The Neumann gap of a polyomino of 22 squares

· · · A · · ·
· · B C · · ·
· D E F G · ·
H I J K L M N
· O P Q R S ·
· · T U V · ·

With ∂ψ/∂n = 0 on the boundary of these 22 unit squares, the continuum −∇² has λ₁ = 0. Bound λ₂. Where is its eigenfunction steepest?

Bounds are rounded outwards (lower ones down, upper ones up). Widths come from the printed bounds.

Let m be the mean of ψ on a square. Over adjacent pairs, Σ(m − m′)² ≤ ∫|∇ψ|², and the variance within the squares is at most ∫|∇ψ|²/π². Adding the variances between and within them gives 1/λ₂ ≤ 1/a + 1/π², where a is the gap of the squares' graph Laplacian.

Dropping BE, DI, EJ, GL, OP, PQ, QR, RS, TU and UV leaves a tree. Join every pair of squares by its path. By Cauchy–Schwarz, 22/a is at most the largest total length of the paths through one link.

link | smaller side | sizes | each side's summed distances to it | total length
FK | ABCDEFG | 7, 15 | 9, 31 | 7×15 + 15×9 + 7×31 = 457
JK | HIJOPT | 6, 16 | 8, 33 | 6×16 + 16×8 + 6×33 = 422
KL | LMNRSV | 6, 16 | 8, 33 | 6×16 + 16×8 + 6×33 = 422
IJ | HIO | 3, 19 | 2, 52 | 3×19 + 19×2 + 3×52 = 251
LM | MNS | 3, 19 | 2, 52 | 3×19 + 19×2 + 3×52 = 251
CF | ABC | 3, 19 | 2, 50 | 3×19 + 19×2 + 3×50 = 245
JP | PT | 2, 20 | 1, 54 | 2×20 + 20×1 + 2×54 = 168
LR | RV | 2, 20 | 1, 54 | 2×20 + 20×1 + 2×54 = 168
EF | DE | 2, 20 | 1, 52 | 2×20 + 20×1 + 2×52 = 164
KQ | QU | 2, 20 | 1, 44 | 2×20 + 20×1 + 2×44 = 148
PT | T | 1, 21 | 0, 74 | 21 + 74 = 95
RV | V | 1, 21 | 0, 74 | 21 + 74 = 95
DE | D | 1, 21 | 0, 72 | 21 + 72 = 93
HI | H | 1, 21 | 0, 72 | 21 + 72 = 93
IO | O | 1, 21 | 0, 72 | 21 + 72 = 93
MN | N | 1, 21 | 0, 72 | 21 + 72 = 93
MS | S | 1, 21 | 0, 72 | 21 + 72 = 93
AC | A | 1, 21 | 0, 70 | 21 + 70 = 91
BC | B | 1, 21 | 0, 70 | 21 + 70 = 91
QU | U | 1, 21 | 0, 64 | 21 + 64 = 85
FG | G | 1, 21 | 0, 54 | 21 + 54 = 75

So a ≥ 22/457 and λ₂ ≥ 0.0479. The full Laplacian has the diagonal (1, 2, 3, 2, 4, 4, 2, 1, 4, 4, 4, 4, 3, 1, 2, 4, 4, 4, 2, 2, 3, 2). With 0.269 taken off it, the pivots are 0.731, 1.73, 0.785, 1.73, 2.15, 1.06, 0.785, 0.731, 1.18, −1.68, 12.3, 3.98, 2.48, 0.328, 1.36, 3.03, 3.45, 3.09, 0.256, 1.33, 1.61, 0.0081. Only J's is negative, so a > 0.269 and λ₂ ≥ 0.261. From above, try a bilinear ψ with these corner values:

  ·   ·   · −18 −18   ·   ·   ·
  ·   · −14 −14 −15   ·   ·   ·
  · −12 −12 −10  −5   2   ·   ·
−13 −12 −10  −5   1   9  21  24
−13 −10  −6   0   6  14  19  24
  ·  −7  −2   4   9  14  17   ·
  ·   ·   3   5  10  12   ·   ·

Summed from A to V, ∫|∇ψ|² = (76 + 64 + 354 + 16 + 156 + 364 + 592 + 34 + 112 + 304 + 366 + 534 + 496 + 106 + 196 + 312 + 256 + 276 + 106 + 166 + 156 + 84)/6 = 2563/3, ∫ψ² = (9544 + 5656 + 4524 + 4768 + 3156 + 994 + 406 + 5200 + 3304 + 1144 + 192 + 2292 + 9166 + 17476 + 1504 + 192 + 940 + 4296 + 9268 + 304 + 1842 + 4596)/36 = 22691/9 and ∫ψ = 1/2. Without its mean, ψ gives λ₂ ≤ 0.339. On triangles of diameter h, Crouzeix–Raviart elements with Liu's correction, and conforming linear ones, give these lower and upper bounds:

h | edges | lower | upper | width/upper | time
1 | 145 | 0.283 | 0.338 | 16% | 10 ms
1/2 | 554 | 0.298 | 0.319 | 6.6% | 30 ms
1/4 | 2164 | 0.3047 | 0.3124 | 2.5% | 60 ms
1/8 | 8552 | 0.3069 | 0.3099 | 0.97% | 0.5 s (also bounding λ₃ to λ₆)

As the last mesh also gives λ₃ ≥ 0.419, the level is simple. An accurate trial state spends these percentages of its kinetic energy in each square, uncertified:

 ·  ·  ·  1  ·  ·  ·
 ·  ·  1  7  ·  ·  ·
 · <1  3 10  9  ·  ·
 1  3  5  8 11 10  2
 ·  3  6  6  5  3  ·
 ·  ·  2  3  1  ·  ·

F, L and M take 31% of it, on 14% of the area.